The ground-state spin of spins 3/2 on a centred octahedron

All 7 sites have spin s = 3/2. H = Σ J Sᵢ·Sⱼ over 18 bonds:
J = 1 on the path 1–2–…–7, 1–3, 1–4, 1–5, 1–7, 2–5, 2–6, 2–7, 3–6, 3–7, 4–6, 4–7, 5–7
Without diagonalizing, which total spin from 1/2 to 21/2 has the least energy E(S)? M is the total Sᶻ.

Bounds are rounded outwards (lower ones down, upper ones up). Differences and the percentage come from the printed bounds.

Lieb–Mattis fails on the loop 1–2–3–1, with its 3 antiferromagnetic bonds. A best collinear state turns 2, 3, 4, 5 down and frustrates 1–7, 2–3, 2–5, 3–4, 4–5, 6–7, for an energy −40.5 + 2×13.5 = −13.5 and |M| = 3/2.

S(A) sums the spins on the sites A, and a ⊗ b → c gives the sizes of two spins and of their sum. In a coupled state Sᵢ acts as gᵢS(A) (projection theorem), with g = 1 at first. Joining A to B adds the energy K times the product S(A)·S(B), where K = Σ J gᵢgⱼ over the bonds between them:
  Align S(1,6) to 3: g = 1/2.
  Align S(2,4,7) to 9/2: g = 1/3, inner bonds 2×1×2.25 = 4.5.
  Align S(3,5) to 3: g = 1/2.
  S(1,6) with S(3,5), 3 ⊗ 3 → 4: product (20 − 12 − 12)/2 = −2, K = 4×1×(1/2)×(1/2) = 1, energy −2; g scales by 1/2 and 1/2.
  S(1,3,5,6) with S(2,4,7), 4 ⊗ 9/2 → 1/2: product (0.75 − 20 − 24.75)/2 = −22, K = 12×1×(1/4)×(1/3) = 1, energy −22.
So min E ≤ 4.5 − 2 − 22 = −19.5, with S = 1/2. DMRG finds nothing lower, which leaves E(1/2) ≤ −19.5. Any sector with a lower bound above that is out.

Split H − 4M into solvable pieces and their symmetry images, whose minima add up to a lower bound. M′ is a piece's own M:
  (1/8) S(1,2,3)² − (1/2)M′ is least at spin 3/2: (1/8)×(15/4) − (1/2)×(3/2) = −9/32 [8 images]
  (1/8) S(1,2,3,7)² − (1/2)M′ is least at spin 1: (1/8)×2 − (1/2)×1 = −1/4 [8 images]
Bonds in several pieces get their full J: 4×1/4 = 1 on 1–2, 1–7 (and bonds equivalent by symmetry). The pieces' fields total 8×1/2 = 4 on every site. Subtract the squares' s(s+1) terms, 105/4. The sum is −8×9/32 − 8×1/4 − 105/4 = −61/2, so at M = S, E(S) ≥ −61/2 + 4S. That reaches −19.5 at S ≈ 2.75, and excludes S ≥ 7/2.

A moment bound minimizes ⟨H⟩ requiring only ⟨O†O⟩ ≥ 0 for spin polynomials O of a given degree (at degree 3, scalars and vectors on connected sites), and that S² acts as S(S+1) in the moments used. Optimality adds two facts about a sector's lowest state: ⟨[H, Sᵢ·Sⱼ×Sₖ]⟩ = 0, and ⟨[O, [H, O]]⟩ ≥ 0 for O = Σ c Sᵢ·Sⱼ. Certified bounds on E(S) (costs are for S = 1/2), with a dash where one wasn't run:
S | multiplets | degree 1 (3 moments, <0.1 s) ≥ | degree 2 (20, <0.1 s) ≥ | + optimality (20, <0.1 s) ≥ | + degree 3 (98, 0.8 s) ≥ | trial ≤
1/2 | 210 | −24.001 | −19.501 | −19.501 | −19.501 | −19.500
3/2 | 364 | −22.501 | −18.001 | −18.001 | −18.001 | −17.999
5/2 | 426 | −20.001 | −15.501 | – | – | –
The spins not listed are already excluded.

Degree 1 removes none; degree 2 removes S = 3/2 and 5/2. E(1/2) is enclosed to 0.001 (0.0051% of 19.5). So the ground state has S = 1/2, and not the collinear 3/2. The lowest level of another spin lies between −18.001 + 19.5 = 1.499 and −17.999 + 19.501 = 1.502 higher.

Uncertified, symmetrized ⟨Sᵢ·Sⱼ⟩ at S = 1/2 in the last relaxation (DMRG state in brackets), for one bond of each symmetry class: −1.32 (−1.29) on 1–2, −0.62 (−0.67) on 1–7.